Free energy of a lattice gas with plaquette interactions

Each site of the infinite square lattice is empty (0) or occupied (1). Every 2×2 block has Boltzmann weight 1 with no particle, just an adjacent pair or three particles; 2 with four particles; and is otherwise forbidden. Bound κ = lim Z^(1/N), where Z sums these weights on a rectangle of N sites with free boundaries. The free energy per site is −kT ln κ.

Bounds are rounded outwards (lower ones down, upper ones up), and the gaps between them come from the printed numbers.

Let λₙ and μₙ be the growth factors of Z per row on an open strip and on a cylinder, with rows of n sites. Building Z column by column instead uses a matrix S that is symmetric, because the weights are mirror symmetric. Rayleigh's principle for S, with half of a strip as trial vector, gives κ^(n−m) ≥ λₙ/λₘ for odd m < n, and tr Sⁿ gives κⁿ ≤ μₙ for even n (Calkin–Wilf).

Each growth factor is the top eigenvalue of a transfer matrix T. Rows equivalent under spatial symmetry form one class. Entry (i, j) sums the weights of all rows of class j that can follow one of class i. Rows that are forbidden, or that nothing can follow, are left out.

Strip of 1, on 0, 1: T = [1 1; 1 1], so λ₁ = 2.
Strip of 2, on 00, 01, 11: T = [1 0 1; 0 1 1; 1 2 2] has the characteristic factor x² − 3x − 1, so λ₂ = (3 + √13)/2 ≈ 3.3028.
Cylinder of 2, joined both ways round, on 00, 01, 11: T = [1 0 1; 0 1 1; 1 2 4] has the characteristic factor x² − 5x + 1, so μ₂ = (5 + √21)/2 ≈ 4.7913.
Strip of 3, on 000, 001, 010, 011, 101, 111: T = [1 0 0 0 0 1; 0 1 0 0 0 1; 0 0 1 2 0 1; 0 0 1 3 0 2; 0 0 0 0 1 1; 1 2 1 4 1 4] has the characteristic factor x⁴ − 9x³ + 12x² + 7x − 3, so λ₃ ≈ 7.2086.
Cylinder of 3, on 000, 001, 011, 111: T = [1 0 0 1; 0 1 0 1; 0 0 2 2; 1 3 6 8] has the characteristic factor x³ − 11x² + 10x + 4, so μ₃ ≈ 9.9551.
Strip of 4, on 0000, 0001, 0010, 0011, 0101, 0110, 0111, 1001, 1011, 1111: T = [1 0 0 0 0 0 0 0 0 1; 0 1 0 0 0 0 0 0 0 1; 0 0 1 1 0 0 1 0 0 1; 0 0 1 2 0 0 1 0 0 2; 0 0 0 0 1 0 1 0 1 1; 0 0 0 0 0 2 4 0 0 2; 0 0 1 1 1 2 6 0 1 4; 0 0 0 0 0 0 0 1 0 1; 0 0 0 0 1 0 1 0 2 2; 1 2 2 4 2 2 8 1 4 8] maps (8, 8, 14, 23, 14, 36, 64, 8, 23, 115) to (123, 123, 216, 354, 216, 558, 990, 123, 354, 1776), so 123/8 ≤ λ₄ ≤ 558/36. Numerically, λ₄ ≈ 15.449.
Cylinder of 4, on 0000, 0001, 0011, 0101, 0111, 1111: T = [1 0 0 0 0 1; 0 1 0 0 0 1; 0 0 2 0 0 2; 0 0 0 1 2 1; 0 0 0 1 5 4; 1 4 8 2 16 16] maps (10, 10, 21, 15, 51, 203) to (213, 213, 448, 320, 1082, 4312), so 1082/51 ≤ μ₄ ≤ 320/15. Numerically, μ₄ ≈ 21.241.
Cylinder of 6, on 000000, 000001, 000011, 000101, 000111, 001001, 001011, 001111, 010101, 010111, 011011, 011111, 111111: T = [1 0 0 0 0 0 0 0 0 0 0 0 1; 0 1 0 0 0 0 0 0 0 0 0 0 1; 0 0 2 0 0 0 0 0 0 0 0 0 2; 0 0 0 1 1 0 0 0 0 0 0 1 1; 0 0 0 1 4 0 0 0 0 0 0 1 4; 0 0 0 0 0 1 0 2 0 0 0 0 1; 0 0 0 0 0 0 2 2 0 0 0 2 2; 0 0 0 0 0 1 4 9 0 0 0 4 8; 0 0 0 0 0 0 0 0 1 3 0 3 1; 0 0 0 0 0 0 0 0 1 6 0 9 4; 0 0 0 0 0 0 0 0 0 0 4 8 4; 0 0 0 1 1 0 4 4 1 9 4 28 16; 1 6 12 6 24 3 24 48 2 24 12 96 64], so μ₆ ≈ 97.684.

Each eigenvalue lies between a Rayleigh quotient and the largest ratio (Tv)ᵢ/vᵢ of a positive vector (Collatz–Wielandt), and what follows uses those enclosures unrounded, or the exact values. The table takes the best m, and gives the least gap so far in ln κ over the estimated entropy, Δ ≈ 0.243 per site.
n | m | κ ≥ | κ ≤ | gap/Δ | time
2 | 1 | 1.6513 | 2.1890 | 116% | <0.01 s
3 | 1 | 1.8985 | – | 59% | <0.01 s
4 | 3 | 2.1431 | 2.1469 | 0.73% | <0.01 s
5 | 3 | 2.1446 | – | 0.44% | <0.01 s
6 | 5 | 2.145995 | 2.146036 | 0.0079% | <0.01 s
7 | 5 | 2.146002 | – | 0.0065% | <0.01 s
8 | 7 | 2.1460099 | 2.1460112 | 0.00025% | <0.01 s
9 | 7 | 2.1460099 | – | 0.00025% | <0.01 s
10 | 9 | 2.146010027 | 2.146010079 | 1.0×10⁻⁵% | <0.01 s
11 | 9 | 2.146010028 | – | 9.8×10⁻⁶% | <0.01 s
12 | 11 | 2.1460100287 | 2.1460100314 | 5.2×10⁻⁷% | 0.03 s

Parity matters here: λ₃/λ₂ = 2.183 exceeds κ.

Altogether 0.7636103174 ≤ ln κ ≤ 0.7636103187. With all weights raised to the powers 1 ∓ 0.0001, μ₁₂ gives κ ≤ 2.1458983797 and κ ≤ 2.1461216959. As ln κ is convex in that power, chords to κ ≥ 2.1460100287 bound its slope, the mean log weight per site: 0.520276 ≤ ⟨ln w⟩ ≤ 0.520335. So the entropy has 0.243275 ≤ ln κ − ⟨ln w⟩ ≤ 0.243335.